Temple's bound as a function of the coupling for a linear rotor in an axial field

A linear rotor has H = L² + V with V = gP and P = cos²θ, in units of its rotational constant. E₀ is its lowest energy. Enclose E₀ by explicit functions of a small g ≥ 0.

Bounds are rounded outwards (lower ones down, upper ones up). Percentage gaps come from the rounded numbers as printed.

The ground state has no node, so work among functions of θ alone. Here ∇²ψ = ψ″ + ψ′ cot θ, with weight sin θ. Put c = cos θ ∈ [−1, 1].

At g = 0, φ = 1 has energy 0 and the next level is 2. As P ≥ 0, the next level stays at or above 2. Averaging over the normalized measure, ⟨cⁿ⁺²⟩/⟨cⁿ⟩ = (n + 1)/(n + 3) and odd moments vanish, so ⟨c²⟩ = 1/3, ⟨c⁴⟩ = 1/5, ⟨c⁶⟩ = 1/7 and ⟨c⁸⟩ = 1/9. Then
  ⟨P⟩ = ⟨c²⟩ = 1/3
  ⟨P²⟩ = ⟨c⁴⟩ = 1/5
so for g < 6, Temple's inequality puts E₀ between η = g/3 and η − (4/45)g²/(2 − g/3).

The state ψ = (1 + gh)φ with h = 1/18 − c²/6 has ⟨h⟩ = 0 and cancels the first order, leaving (H − η)ψ = g²Rφ with R = (P − 1/3)h = −c⁴/6 + c²/9 − 1/54. Here
  ⟨h²⟩ = ⟨c⁴/36 − c²/54 + 1/324⟩ = 1/180 − 1/162 + 1/324 = 1/405
  ⟨R⟩ = ⟨−c⁴/6 + c²/9 − 1/54⟩ = −1/30 + 1/27 − 1/54 = −2/135
  ⟨hR⟩ = ⟨c⁶/36 − c⁴/36 + c²/108 − 1/972⟩ = 1/252 − 1/180 + 1/324 − 1/972 = 4/8505
  ⟨R²⟩ = ⟨c⁸/36 − c⁶/27 + c⁴/54 − c²/243 + 1/2916⟩ = 1/324 − 1/189 + 1/270 − 1/729 + 1/2916 = 4/8505
So the squared norm is N = 1 + g²/405, and the form of H − η is q = 4g³/8505 − 2g²/135. With Δ = 2 − g/3, Temple's inequality reads (Δq − g⁴⟨R²⟩)/(ΔN − q) ≤ E₀ − η ≤ q/N while ΔN > q, that is
  (−4g²/135 + 10g³/1701 − 16g⁴/25515)/(2 − g/3 + 8g²/405 − 11g³/8505) ≤ E₀ − η ≤ (4g³/8505 − 2g²/135)/(1 + g²/405)
Both sides start with the second-order term −2g²/135.

At three couplings, the last bounds on E₀ and their gap as a share of the second-order term are
g | lower | upper | numerical (uncertified) | size of that term | gap
1/2 | 0.1630152 | 0.1630241 | 0.1630225 | 0.00370 | 0.24%
3/2 | 0.46753 | 0.46843 | 0.46831 | 0.0333 | 2.7%
3 | 0.8611 | 0.8820 | 0.8799 | 0.133 | 16%